Critical couplings of the well tanh²(r) sech²(r) in two dimensions, from Birman–Schwinger traces

In the continuum in two dimensions, H = −∇² − g v(r) (ħ = 1, mass ½), with v(r) = tanh²(r) sech²(r). Bound states with |m| = 1 appear at couplings g₁ < g₂ < …. Bound the first two from the sums Tₙ = Σⱼ gⱼ⁻ⁿ, then repeat for |m| = 2 and for |m| = 3.

Bounds are rounded outwards (lower ones down, upper ones up). Percentages come from the printed numbers.

At zero energy the radial function is r f, with f″ + 3f′/r = −g v f and f(0) = 1. It decays when the Jost function D(g) = f(∞) vanishes. Expanding f = Σ(−g)ⁿfₙ gives f₀ = 1 and fₙ₊₁(r) = ∫₀^r s v(s) [1 − (s/r)²] fₙ(s) ds/2, and these nested integrals were enclosed with piecewise Taylor polynomials in 0.3 s. With D = Σ(−g)ⁿdₙ:

d₁ = ∫ r v dr/2 ≈ 0.1988579
d₂ ≈ 0.01115851, d₃ ≈ 0.0002897853, d₄ ≈ 4.316940×10⁻⁶, d₅ ≈ 4.162670×10⁻⁸, d₆ ≈ 2.807809×10⁻¹⁰

Decimals are shown rounded, and later steps use unrounded values. D is the determinant Π(1 − g/gⱼ) of a positive kernel, so T₁ = d₁, T₂ = d₁T₁ − 2d₂, and so on by Newton's identities:

T₂ ≈ 0.03954445 − 0.02231701 ≈ 0.01722744
T₃ ≈ 0.003425812 − 0.002218957 + 0.0008693559 ≈ 0.002076211
T₄ ≈ 0.0004128709 − 0.0001922325 + 0.00005762608 − 0.00001726776 ≈ 0.0002609967
T₅ ≈ 0.00003307578, T₆ ≈ 4.198923×10⁻⁶

Positivity means Tₙ^(−1/n) < g₁ < Tₙ₋₁/Tₙ. By Bonferroni's inequalities, the first zero of D cut off at order n is a lower bound for odd n and an upper one for even n. A validated node count gives 7.8732561 < g₁ < 7.8732562, and brackets give each printed bound's relative error, from the middle of that interval.

n | Tₙ^(−1/n) | Tₙ₋₁/Tₙ | zero at order n
1 | 5.02 (36%) | none | 5.02 (36%)
2 | 7.61 (3.3%) | 11.55 (47%) | none
3 | 7.838 (0.45%) | 8.30 (5.4%) | 7.67 (2.6%)
4 | 7.8675 (0.073%) | 7.955 (1.0%) | 7.891 (0.23%)
5 | 7.8722 (0.013%) | 7.891 (0.23%) | 7.87232 (0.012%)
6 | 7.87306 (0.0025%) | 7.8773 (0.051%) | 7.873293 (0.00047%)

Four traces also define a 2×2 Ritz problem, (T₁ − gT₂)(T₃ − gT₄) = (T₂ − gT₃)², or g² − 86.90102g + 625.2853 = 0. Its roots G₁ ≈ 7.9166 and G₂ ≈ 78.984 give g₁ ≤ 7.917, 1.9 times closer than T₃/T₄, and g₂ ≤ 79.0. Taking G₂⁻⁴ ≈ 2.57×10⁻⁸ out of T₄ raises that trace's bound from 7.86758 to g₁ ≥ 7.86777, which removes 3.3% of its error. Taking G₁⁻² ≈ 0.015956 out of T₂ gives g₂ ≥ 28.0, which is 18% below the node count's g₂ ≈ 34.273.

For |m| = 2, the kernel is [1 − (s/r)⁴]/4:
d₁ = ∫ r v dr/4 ≈ 0.09942893
d₂ ≈ 0.003645603, d₃ ≈ 0.00007010081, d₄ ≈ 8.303281×10⁻⁷
T₂ ≈ 0.0098861125 − 0.0072912056 ≈ 0.002594907
T₃ ≈ 0.0002580088 − 0.0003624784 + 0.0002103024 ≈ 0.0001058328
T₄ ≈ 0.000010522847 − 9.460000×10⁻⁶ + 6.970048×10⁻⁶ − 3.321312×10⁻⁶ ≈ 4.711583×10⁻⁶
Then g² − 189.0161g + 3694.980 = 0, so 21.46 ≤ g₁ ≤ 22.15 and, from T₂, 42.4 ≤ g₂ ≤ 167.

For |m| = 3, the kernel is [1 − (s/r)⁶]/6:
d₁ = ∫ r v dr/6 ≈ 0.06628595
d₂ ≈ 0.001791212, d₃ ≈ 0.00002708031, d₄ ≈ 2.636033×10⁻⁷
T₂ ≈ 0.0043938278 − 0.0035824234 ≈ 0.0008114044
T₃ ≈ 0.000053784712 − 0.000118732177 + 0.000081240934 ≈ 0.00001629347
T₄ ≈ 1.0800281×10⁻⁶ − 1.4533970×10⁻⁶ + 1.7950443×10⁻⁶ − 1.0544131×10⁻⁶ ≈ 3.672623×10⁻⁷
Then g² − 342.0468g + 12965.46 = 0, so 40.62 ≤ g₁ ≤ 43.5 and, from T₃, 62.6 ≤ g₂ ≤ 299.

In these two cases node counts give g₁ ≈ 21.582 and 41.224, and g₂ ≈ 57.028 and 85.760, so g₂/g₁ goes from 4.35 to 2.64 and 2.08. Bargmann's 1/T₁ now falls short of g₁ by 53% and 63%, and T₂^(−1/2) by 9.0% and 15%. These intervals don't order the second |m| = 1 level and the first |m| = 3 level, which the node count puts at g ≈ 34.273 and 41.224.